Weighted cluster bounds for the Hubbard model on a chain with hexagons and six sites per cell at n = 5/6

Spin-½ electrons move on an infinite one-dimensional lattice with sites A, B, C, D, E and F in each cell. Each cell's bonds, with the far end's cell offset in brackets, are of three types:
  α: A–C
  β: A–D, B–C, A–B(1), C–D(1)
  γ: B–F, D–E
Coordination numbers are 3 for A, B, C and D, and 1 for E and F.

  H = −Σ_bonds t T_ij + Σ_sites U d_i,

with T_ij = Σ_σ (c†_iσ c_jσ + h.c.), n_i = n_i↑ + n_i↓ and d_i = n_i↑ n_i↓. Here t = 1 and U = 4. There are n = 5/6 electrons per site, or 5 per cell, and e is the ground-state energy per site. How well do clusters of 2 to 8 sites, and stars, bound e from below?

Bounds are rounded outwards (lower ones down, upper ones up), and levels are rounded down unless marked “about”. Unless stated otherwise, gaps and percentages come from the printed numbers.

Single bonds. Sharing each site's terms equally among its bonds writes H − μ Σ n_i, with μ = −0.4, as a sum of two-site operators h.
  α, 1 per cell (1 = A, 2 = C): h = −T_12 + (4/3)(d_1 + d_2) + (2/15)(n_1 + n_2). With N = 0 to 4 electrons the lowest levels are 0, −13/15, 14/15 − (2/3)√10 ≥ −1.1749, 11/15 and 3.2.
  β, 4 per cell (1 = A, 2 = D): the same h as α.
  γ, 2 per cell (1 = B, 2 = F): h = −T_12 + (4/3) d_1 + 4 d_2 + (2/15) n_1 + 0.4 n_2. The levels are 0, 4/15 − (1/15)√229 ≥ −0.7422, −0.7000, 52/15 − (1/15)√709 ≥ 1.6915 and 6.4.
A cell has ⟨Σ n_i⟩ = 5, so e ≥ [−1.1749 + 4 × (−1.1749) + 2 × (−0.7422) − 0.4 × 5]/6 ≥ −1.5599.

Stars. Give each site its own terms, with μ = 1, and half of each of its bonds. Its neighbours then enter through a single orbital 2, with hopping ½√(Σt²).
  A and C: Σt² = 3 × 1², so h = −√0.75 T_12 + 4 d_1 − n_1, with lowest levels 0, −1.5, −2.0862, 0.5 − √3 ≥ −1.2321 and 2 for N = 0 to 4.
  B and D: Σt² = 3 × 1², so h = −√0.75 T_12 + 4 d_1 − n_1, with lowest levels 0, −1.5, −2.0862, 0.5 − √3 ≥ −1.2321 and 2 for N = 0 to 4.
  E and F: Σt² = 1², so h = −0.5 T_12 + 4 d_1 − n_1, with lowest levels 0, −0.5 − 0.5√2 ≥ −1.2072, −1.4812, 0.5 − 0.5√10 ≥ −1.0812 and 2 for N = 0 to 4.
So e ≥ [2 × (−2.0862) + 2 × (−2.0862) + 2 × (−1.4812) + 1 × 5]/6 = −1.0512.

Upper bounds come from trial states. Uncorrelated sites, filled at random so as to minimize just the on-site terms, have energy 0. A Hartree–Fock state in a doubled cell (local spins up to 0.42, hardly any net spin, densities that differ by up to 0.16 on equivalent sites) gives e ≤ −0.6706. Matrix-product states of bond dimension 16, 40 and 100 give e ≤ −0.7590, −0.7913 and −0.7997. A gap is the distance from a lower bound to −0.7997, relative to the energy 0.7997 gained over the uncorrelated sites.

Anderson's clusters. Averaging a ground state over the lattice's symmetries keeps its energy and gives equivalent terms equal means. The equivalent sites are A ~ C, B ~ D and E ~ F. So if a cluster operator h has the same total coefficient, for each type of term, as one cell of H − μ Σ n_i, then 6e − 5μ = ⟨h⟩, which is at least the lowest level λ of h over all sectors of particle number and Sᶻ. Each bound has its own best μ, and a cluster's means refer to a mixture of the lowest states of h with the right density. Several clusters (I, II, …) may share h, and then their λ add. In equal sharing, each of them counts once for every symmetric copy that it has per cell. The table gives the lower bound on e when each total is shared equally, and when the shares are optimized. Sites are named by position, so B1 is site B of cell 1.
row | sites | shape | bonds | largest sector | equal weights | optimized | gap | seconds
(a) | A0 B0 C0; A0 D0 E0 | path; path | 1α 1β; 1β 1γ | 9 | −1.2136 | −1.1743 | 47% | 0.1
(b) | A0 B0 C0 F0 | path | 1α 1β 1γ | 36 | −1.1639 | −1.1218 | 40% | <0.1
(c) | A0 B0 C0 D0 E0 | path | 1α 2β 1γ | 100 | −1.1610 | −1.1044 | 38% | 0.2
(d) | A0 B0 C0 F0 D1 | tree | 1α 2β 1γ | 100 | −1.0545 | −0.9769 | 22% | 0.1
(e) | A0 B0 C0 D0 E0 F0 | path | 1α 2β 2γ | 400 | −1.0868 | −1.0868 | 36% | 0.1
(f) | A0 B0 C0 A1 D1 E1 | tree | 1α 3β 1γ | 400 | −0.9734 | −0.8949 | 12% | 0.5
(g) | A0 C0 A1 B1 C1 D1 E1 | 6-ring, one dangling site | 2α 4β 1γ | 1225 | −0.9811 | −0.9063 | 13% | 0.9
(h) | A0 B0 C0 F0 A1 D1 E1 | tree | 1α 3β 2γ | 1225 | −0.9461 | −0.8849 | 11% | 2
(i) | A0 C0 A1 B1 C1 D1 E1 F1 | 6-ring, two dangling sites | 2α 4β 2γ | 4900 | −0.8797 | −0.8797 | 10% | 2
(j) | A0 A1 B1 C1 F1 A2 D2 E2 | tree | 1α 4β 2γ | 4900 | −0.9271 | −0.8677 | 8.5% | 11
With equal weights (e) and (g) each lose to some smaller cluster. At equal size, optimized (h) beats (g) and (j) beats (i) despite having fewer bonds.

Number the sites as listed, from 1. Row (a) has bonds α 13, β 23 in I and β 12, γ 23 in II. Its optimized weights, at μ = 0.73, round to
  h on I = −T_13 − 1.49 T_23 + 0.78 d_1 + 3.7 d_3 + 1.84 d_2 − 0.29 n_1 − 0.55 n_3 − 0.34 n_2.
  h on II = −2.51 T_12 − 2 T_23 + 3.52 d_1 + 6.16 d_2 + 8 d_3 − 0.62 n_1 − 1.12 n_2 − 1.46 n_3.
With 0, 1, 2, … electrons the lowest levels are about 0.00, −2.24, −3.638, −3.637, −3.07, −0.27, 3.96 on I; 0.00, −4.27, −7.061, −7.056, −3.73, 2.91, 11.28 on II. The proved minima give e ≥ [−3.6377 − 7.0607 + 0.73 × 5]/6 ≥ −1.1748. A separate certificate, not shown, has less rounded coefficients, and its own minima over all particle numbers give −1.1743.

Row (d) has bonds α 13, β 23 35, γ 24. Its optimized weights, at μ = 0.57, round to
  h = −T_13 − 2.58 T_23 − 1.42 T_35 − 2 T_24 + 0.56 d_1 + 7.44 d_3 + 6.58 d_2 + 1.42 d_5 + 8 d_4 − 0.24 n_1 − 0.9 n_3 − 0.58 n_2 − 0.56 n_5 − 1.14 n_4.
The levels are about 0.00, −4.34, −7.34, −8.36, −8.711, −8.715, −8.32, −6.16, −0.81, 7.43, 17.16. The proved minimum gives e ≥ [−8.7146 + 0.57 × 5]/6 ≥ −0.9775. A separate certificate with less rounded coefficients gives −0.9769.

Row (f) has bonds α 13, β 23 35 45, γ 56. Its optimized weights, at μ = 0.77, round to
  h = −T_13 − 0.69 T_23 − 2.11 T_35 − 1.2 T_45 − 2 T_56 + 1.21 d_1 + 5.71 d_3 + 1.08 d_4 + 0.5 d_2 + 7.5 d_5 + 8 d_6 − 0.23 n_1 − 1.06 n_3 − 0.25 n_4 − 0.16 n_2 − 1.38 n_5 − 1.54 n_6.
The levels are about 0.00, −4.50, −7.57, −8.58, −9.222, −9.219, −9.190, −8.75, −7.73, −5.88, −1.42, 5.79, 14.76. The proved minimum gives e ≥ [−9.2219 + 0.77 × 5]/6 ≥ −0.8954. A separate certificate with less rounded coefficients gives −0.8949.

Row (h) has bonds α 13, β 23 36 56, γ 24 67. In its certificate, at μ = 0.75, h is the sum over rows of the coefficient times the average of the operators.
operators | equal share | mean at equal shares (uncertified) | optimized coefficient, rounded
T_ij on β bonds, total −4:
  T_23 | 1/3 | 1.03 | −0.99
  T_36 | 1/3 | 0.84 | −2
  T_56 | 1/3 | 1.32 | −1.01
T_ij on γ bonds, total −2:
  T_24 | 1/2 | 1.18 | −0.35
  T_67 | 1/2 | 0.81 | −1.65
d_i on A and C, total 8:
  d_1 | 1/3 | 0.05 | 1.09
  d_3 | 1/3 | 0.14 | 5.99
  d_5 | 1/3 | 0.06 | 0.92
d_i on B and D, total 8:
  d_2 | 1/2 | 0.09 | 1.58
  d_6 | 1/2 | 0.11 | 6.42
d_i on E and F, total 8:
  d_4 | 1/2 | 0.04 | 1.41
  d_7 | 1/2 | 0.02 | 6.59
n_i on A and C, total −1.5:
  n_1 | 1/3 | 0.84 | −0.19
  n_3 | 1/3 | 0.88 | −1.09
  n_5 | 1/3 | 0.73 | −0.22
n_i on B and D, total −1.5:
  n_2 | 1/2 | 0.86 | −0.33
  n_6 | 1/2 | 0.83 | −1.17
n_i on E and F, total −1.5:
  n_4 | 1/2 | 0.87 | −0.23
  n_7 | 1/2 | 0.81 | −1.27
The terms that leave no choice add −T_13.
The levels are about 0.00, −4.05, −6.90, −7.98, −8.77, −9.061, −9.061, −8.99, −8.15, −7.14, −5.83, −3.68, 0.57, 7.09, 15.00. The proved minimum gives e ≥ [−9.0614 + 0.75 × 5]/6 ≥ −0.8853. A separate certificate with less rounded coefficients gives −0.8849. Equal weights let ⟨T_56⟩ exceed ⟨T_36⟩ by 0.48, and the optimum brings both to about 0.94.

Reweighting (h) gains 0.0612, or 42% of its gap at equal weights. By the unrounded bounds of separate runs, reweighting only T_ij gives 32% of that gain, only d_i gives 21% and only n_i gives 3%. Reweighting all but T_ij gives 32%, all but d_i gives 38% and all but n_i gives 72%.

The gap 0.0852 of (h) splits among the terms of H by the difference of their uncertified means:
term | coefficient per site | mean in the bound | in the best trial state | part of the gap
T_ij on α bonds | −1/6 | 1.11433 | 1.01572 | 0.0164
T_ij on β bonds | −2/3 | 0.93949 | 0.79451 | 0.0967
T_ij on γ bonds | −1/3 | 1.05318 | 1.12125 | −0.0227
d_i on A and C | 4/3 | 0.08405 | 0.08448 | 0.0006
d_i on B and D | 4/3 | 0.09185 | 0.08708 | −0.0064
d_i on E and F | 4/3 | 0.03277 | 0.03315 | 0.0005
These approximate parts add up to 0.0851.

Result: −0.8677 ≤ e ≤ −0.7997, a gap of 8.5%. The lower bound comes from row (j), by a separate certificate that is not shown. The best mean-field energy found, −0.6706, is too high by 0.1291 to 0.1971.